An acceptor in a spherical valence band without spin–orbit coupling under uniaxial strain

The Luttinger parameters are γ₁ = 1 and γ₂ = γ₃ = −0.2. With spin-1 matrices J, in effective atomic units, H = 0.1p² + 0.6(p·J)² + J_z² − 1/r. Enclose E, the lowest level with F_z = L_z + J_z = 0 and even parity, in the 3D continuum.

Bounds are rounded outwards (lower ones down, upper ones up), and each ε up to which W ≥ 0 is proved is rounded down. Gaps and percentages come from the printed numbers.

The bands' inverse masses are 1.4 and 0.2. At p = 0 the states J_z = 1, 0, −1 have energies 1, 0 and 1, so the lowest edge is E₀ = 0. The kinetic energy is ½p·Gp for a 9×9 matrix G, whose symmetric choice has eigenvalues −1, 0.8 (×5) and 2 (×3). The momenta commute, so 0.6iε_abc J_c can be added to G_ab for free, which makes them 0.2 (×6) and 2.6 (×3).

The kinetic energy is at least 0.1p², and the sector's lowest Coulomb level has n = 1, so E ≥ −1/(2·0.2·1²) ≥ −2.5000. From above, the trial function e^(−λr) with nℓ, m, spin = 1s, 0, 0 has ⟨H⟩ = 0.5λ² − λ, and λ = 1 gives E ≤ −0.5.

To prove E ≥ ε, show that H − ε has no negative eigenvalue. For a share t of the kinetic energy, write H − ε = [t(p² + λ²)/2 − 1/r] + W. The bracket is diagonal in the Sturmians, which are Coulomb functions with the common exponent λ and ⟨1/r⟩ = 1. Its entries are tλn − 1, with n = radial nodes + ℓ + 1, so only the first few are negative. W is a sum of squares ‖Xψ‖². Projecting each Xψ on a few Sturmians can only lower it, and leaves a finite matrix (Bazley–Fox).

Take t = 0.19, λ = 3.5 and ε = −1.1638, so that W = ½p·(G − 0.19)p + diag(1.00005, 0.00005, 1.00005). Drop the last term, which is positive. Let c₁ to c₁₀ be ψ's coefficients on (nℓ, m, spin) = (1s, 0, 0), (2s, 0, 0), (3s, 0, 0), (3d, 1, −1), (3d, 0, 0), (3d, −1, 1), (4s, 0, 0), (4d, 1, −1), (4d, 0, 0), (4d, −1, 1). The bracket is nonnegative on all others, and on these it gives
  −0.335c₁² + 0.33c₂² + 0.995c₃² + 0.995c₄² + 0.995c₅² + 0.995c₆² + 1.66c₇² + 1.66c₈² + 1.66c₉² + 1.66c₁₀².
Projected on n ≤ 3, the term in p·(G − t)p adds
  1.276(c₁ + (√2/3)c₂ − (√3/3)c₃ − (40√2/81)c₄ + (80√6/243)c₅ − (40√2/81)c₆ − (1/3)c₇ − (40√3/243)c₈ + 0.3292c₉ − (40√3/243)c₁₀)²
  + 1.418(c₂ − (√2/2)c₇ − (20√6/81)c₈ + (40√2/81)c₉ − (20√6/81)c₁₀)²
  + 1.919(c₄ − 0.004681c₅ − 0.9809c₆ + (√6/6)c₈ − 0.001911c₉ − 0.4005c₁₀)²
  + 0.03133(c₅ − (20√3/61)c₆ + (√6/6)c₉ − (10√2/61)c₁₀)²
  + 0.06231(c₆ + (√6/6)c₁₀)²
  + 1.599(c₈ − 0.004681c₉ − 0.9809c₁₀)²
  + 0.02611(c₉ − (20√3/61)c₁₀)²
  + 0.05193(c₁₀)².
The sum has the diagonal 0.941, 2.03, 1.42, 3.54, 1.86, 3.54, 2.51, 4.20, 2.52, 4.20. Eliminating c₁₀ down to c₁ gives the pivots 4.20, 2.40, 3.45, 2.04, 3.25, 1.64, 2.41, 1.13, 0.926, 0.021. With no negative pivots, E ≥ −1.1638.

Now every square is projected on n ≤ N + 1 and ℓ ≤ max ℓ + 1. The upper bound is Rayleigh–Ritz's on n ≤ N, with its own λ, and both are checked in interval arithmetic.
N | max ℓ | functions | λ | t | lower | upper | gap/binding | seconds, given λ
1 | 0 | 1 | 3.5 | 0.19 | −1.17 | −0.50 | 0.77 | 0.08
2 | 1 | 2 | 3 | 0.198 | −1.02 | −0.50 | 0.60 | 0.1
3 | 2 | 6 | 3 | 0.198 | −0.905 | −0.813 | 0.11 | 0.1
5 | 4 | 17 | 3 | 0.196 | −0.883 | −0.8628 | 0.023 | 0.1
7 | 5 | 31 | 3 | 0.19 | −0.8772 | −0.8691 | 0.0093 | 0.2
10 | 6 | 64 | 3 | 0.19 | −0.8741 | −0.87143 | 0.0031 | 0.2
14 | 7 | 104 | 3 | 0.19 | −0.87285 | −0.87186 | 0.0011 | 0.2
20 | 8 | 200 | 3 | 0.19 | −0.87231 | −0.871961 | 4.0e-4 | 0.3
28 | 10 | 358 | 3 | 0.19 | −0.87211 | −0.871977 | 1.5e-4 | 0.6
40 | 13 | 634 | 3 | 0.19 | −0.872029 | −0.871982 | 5.4e-5 | 2
The binding energy obeys 0.871982 ≤ −E ≤ 0.872029, and relative gaps use its lower end. The earlier lower bounds fall short of the best upper one by 187% (heaviest mass) and 33% (the worked projection).

Keeping only the lowest angular momenta, at N = 20 and the same λ, with t searched afresh:
max ℓ | its weight in ψ at N = 40 (uncertified) | lower | upper
0 | 0.7473 | −1.09 | −0.49
2 | 0.2486 | −0.8748 | −0.8638
4 | 0.0040 | −0.87234 | −0.87185
6 | 4.6e-5 | −0.87231 | −0.871960

At N = 20 and λ = 3, a small t leaves more Sturmians with tλn < 1, and a large t makes W ≥ 0 fail sooner:
t | 1/(tλ) | W ≥ 0 is proved up to ε = | lower
0.02 | 16.7 | −0.0900 | none found
0.05 | 6.67 | −0.2250 | −0.8754
0.1 | 3.33 | −0.4500 | −0.8731
0.19 | 1.75 | −0.8550 | −0.87231

The best Ritz function's moments (uncertified), with the first trial's in brackets, are ⟨1/r⟩ ≈ 1.93 (1.00), ⟨r⟩ ≈ 0.848 (1.50), ⟨p²⟩ ≈ 6.54 (1.00) and ⟨J_z²⟩ ≈ 0.0952 (0).

Other levels, bounded the same way:
sector | level | lower | upper | level − E ≥ | ≤
F_z = 1, even | 1 | −0.2096 | −0.2085 | 0.6623 | 0.6636
F_z = 1, odd | 1 | −0.13593 | −0.13591 | 0.73605 | 0.73612
F_z = 0, odd | 1 | −0.34467 | −0.34463 | 0.52731 | 0.52740

Varying the coefficient of J_z²:
coefficient of J_z² | binding at least | at most
0 | 1.01225 | 1.01239
0.5 | 0.92893 | 0.92907
1 | 0.87198 | 0.87203
2 | 0.80115 | 0.80129
4 | 0.73319 | 0.73333